Density-matrix bounds for aminoborane (H₂BNH₂) as the B–N bond stretches, (4e, 4o)

The model geometry is planar C2v, with these bond lengths in Å: B–N 1.39; B–H1, B–H2 1.21; N–H3, N–H4 1.01. Angles: H1–B–N 119°, H3–N–B 123°. From there B–N is set to r = 1.2, 1.39, 1.7, 2, 2.4 and 2.8 Å, the pieces moving rigidly. At each point H is the Coulomb Hamiltonian of 4 electrons in the 4 natural orbitals of a ¹A₁ CASSCF/cc-pVDZ solution, with 6 inner orbitals (4 a₁, 2 b₂) kept full. This finite model is defined by its integrals in double precision, and its lower bounds say nothing about the continuum.

Orbitals at 1.39 Å (C2v labels; main atomic weights):
1 (a₁): σ(B–N); N 2p 48%, B 2p 25%
2 (b₁): π(B–N); N 2p 80%, B 2p 19%
3 (b₁): π*(B–N); B 2p 59%, N 2p 17%, non-valence 24%
4 (a₁): σ*(B–N); B 2p 34%, B 2s 26%, N 2p 18%

E(r) is H's lowest singlet eigenvalue, in millihartree (mEh) from −81.498 hartree. The correlation energy will mean its depth below the restricted Hartree–Fock solution of H that is reached from Φ, the closed-shell determinant of these orbitals with most weight in that state. How do the lower bounds hold up along this path, and do MP2 or coupled cluster fall below them?

Energy bounds are rounded outwards (lower ones down, upper ones up), and MP2, CCSD and CCSD(T) energies towards E. The bounds' gaps, and the percentages that follow, come from the printed numbers, and are rounded up where marked ≤.

⟨H⟩ is linear in the one- and two-electron density matrices (the moments), so its minimum under conditions that every state obeys is a lower bound, here certified in interval arithmetic. The minimizing moments are called the optimum. With annihilators a, occupations n = a†a and their total N, ⟨B†B⟩ ≥ 0 for any linear combination B of monomials aa (D), a†a† (Q) or a†a (G). For aaa (T1) or a†aa (T2), the three-electron terms cancel in ⟨B†B + BB†⟩ ≥ 0. The moments are spin-invariant, and obey the sum rules ⟨X(N − 4)⟩ = ⟨XS_z⟩ = 0 for X = 1 or a†a.

Full CI gives the trial state Ψ (¹A₁), which is numerically exact, so the gaps below are the lower bounds' own slack.
r | natural occupations | weight of Φ | correlation energy | E ≤
1.2 Å | 1.99 1.98 0.02 0.01 | 0.98 | 37.0 | 5.615
1.39 Å | 1.98 1.97 0.03 0.02 | 0.98 | 43.6 | −43.616
1.7 Å | 1.97 1.96 0.04 0.03 | 0.97 | 53.3 | −2.709
2 Å | 1.96 1.95 0.05 0.04 | 0.96 | 61.2 | 66.348
2.4 Å | 1.96 1.91 0.09 0.04 | 0.94 | 69.7 | 148.024
2.8 Å | 1.98 1.75 0.25 0.02 | 0.87 | 85.1 | 202.424

Lower bounds, with each gap as a share of the correlation energy:
r | DQ | DQG | DQG+T1 | DQG+T1+T2
1.2 Å | −67.1 (197%) | 5.167 (1.2%) | 5.435 (0.49%) | 5.613 (≤ 0.0055%)
1.39 Å | −136.2 (212%) | −44.302 (1.6%) | −43.923 (0.70%) | −43.653 (0.085%)
1.7 Å | −126.4 (232%) | −3.869 (2.2%) | −3.339 (1.2%) | −2.895 (0.35%)
2 Å | −79.2 (238%) | 64.667 (2.7%) | 65.319 (1.7%) | 66.026 (0.53%)
2.4 Å | −4.1 (218%) | 145.63 (3.4%) | 146.580 (2.1%) | 147.772 (0.36%)
2.8 Å | 108.1 (111%) | 199.96 (2.9%) | 201.985 (0.52%) | 202.402 (0.026%)
mean seconds | 0.02 | 0.03 | 0.04 | 0.08

Next is the DQG optimum, uncertified. An eigenvalue is the least value of a condition's mean square over B with coefficients of norm 1 (– if above −10⁻⁵).
r | DQG gap | largest difference from Ψ's occupations | T1 eigenvalue | T2 eigenvalue | gap closed by T1
1.2 Å | 0.448 | 0.0005 | −0.00057 | −0.00089 | 60%
1.39 Å | 0.686 | 0.0009 | −0.00069 | −0.0011 | 55%
1.7 Å | 1.160 | 0.0020 | −0.00089 | −0.0016 | 46%
2 Å | 1.681 | 0.0038 | −0.0012 | −0.0024 | 39%
2.4 Å | 2.394 | 0.0078 | −0.0029 | −0.0051 | 40%
2.8 Å | 2.464 | 0.0083 | −0.0028 | −0.0051 | 82%

At 1.39 Å, Ψ has the leading weights |2200⟩ 0.978, |2020⟩ 0.0099, |1111⟩ 0.0082 (digits are occupations of that point's natural orbitals, in order). The DQG optimum violates T1, for example on orbitals 1 [σ(B–N)], 2 [π(B–N)], 3 [π*(B–N)] and 4 [σ*(B–N)]. Take B₁ = a₃↓a₂↑a₁↑ and B₂ = a₄↑a₁↓a₁↑ (braces are anticommutators).
rounded mean of | Ψ | DQG
{B₁†, B₁} = n₁↑n₂↑n₃↓ + (1−n₁↑)(1−n₂↑)(1−n₃↓) = 1 − n₁↑ − n₂↑ − n₃↓ + n₁↑n₂↑ + n₁↑n₃↓ + n₂↑n₃↓ | 0.0022 | 0.0019
{B₂†, B₂} = n₁↑n₁↓n₄↑ + (1−n₁↑)(1−n₁↓)(1−n₄↑) | 0.0003 | −0.0001
{B₁†, B₂} = [n₁↑ + (1−n₁↑)]a†₂↑a†₃↓a₄↑a₁↓ = a†₂↑a†₃↓a₄↑a₁↓ | 0.0008 | 0.0011
The last column's −0.0001 for B₂ is already impossible, and the cross term makes it worse. For B = B₁ − 2B₂, ⟨B†B + BB†⟩ = 0.0019 − 4×0.0001 − 4×0.0011 = −0.0029, against 0.0002 in Ψ. Alone, this 2×2 block gives E ≥ −44.233, closing 10% of the gap.

At 2.8 Å, where the DQG gap is largest in mEh, Ψ has the leading weights |2200⟩ 0.870, |2020⟩ 0.119, |1111⟩ 0.0055. The DQG optimum violates T1, for example on orbitals 2 [σ(B–N)], 3 [σ*(B–N)] and 4 [outer N p]. Take B₁ = a₄↓a₃↑a₂↑ and B₂ = a₄↑a₃↑a₂↓.
rounded mean of | Ψ | DQG
{B₁†, B₁} = n₂↑n₃↑n₄↓ + (1−n₂↑)(1−n₃↑)(1−n₄↓) = 1 − n₂↑ − n₃↑ − n₄↓ + n₂↑n₃↑ + n₂↑n₄↓ + n₃↑n₄↓ | 0.0008 | 0.0008
{B₂†, B₂} = n₂↓n₃↑n₄↑ + (1−n₂↓)(1−n₃↑)(1−n₄↑) | 0.0010 | −0.0003
{B₁†, B₂} = [n₃↑ + (1−n₃↑)]a†₂↑a†₄↓a₄↑a₂↓ = a†₂↑a†₄↓a₄↑a₂↓ | 0.0009 | 0.0017
The last column's −0.0003 for B₂ is already impossible, and the cross term makes it worse. For B = B₁ − B₂, ⟨B†B + BB†⟩ = 0.0008 − 0.0003 − 2×0.0017 = −0.0029, against 0.0000 in Ψ. Alone, this 2×2 block gives E ≥ 200.32, closing 15% of the gap.

MP2, CCSD (iterated from the CISD amplitudes) and CCSD(T) are floating-point values for the same H, on the restricted Hartree–Fock solution that Φ relaxes to.
r | HOMO–LUMO gap (hartree) | MP2 | CCSD | CCSD(T)
1.2 Å | 1.06 | 12.9 | 5.666 | 5.653
1.39 Å | 0.95 | −35.0 | −43.493 | −43.538
1.7 Å | 0.85 | 7.7 | −2.35 | −2.532
2 Å | 0.76 | 78.0 | 67.08 | 66.61
2.4 Å | 0.55 | 161.6 | 149.26 | 148.34
2.8 Å | 0.39 | 230.5 | 202.84 | 202.620
All the values shown lie above the upper bounds, and so above E.

One point's lower bound and another's upper bound enclose E(2.8 Å) − E(1.39 Å), which the trial energies put at 246.04.
conditions | at least | at most | width over that
DQG | 199.96 − (−43.616) = 243.576 | 202.424 − (−44.302) = 246.726 | 1.3%
DQG+T1 | 201.985 − (−43.616) = 245.601 | 202.424 − (−43.923) = 246.347 | 0.30%
DQG+T1+T2 | 202.402 − (−43.616) = 246.018 | 202.424 − (−43.653) = 246.077 | 0.024%
DQG proves that 1.39 Å is the lowest of these points in this orbital space, whereas DQ cannot rule out 1.2 Å, 1.7 Å or 2 Å.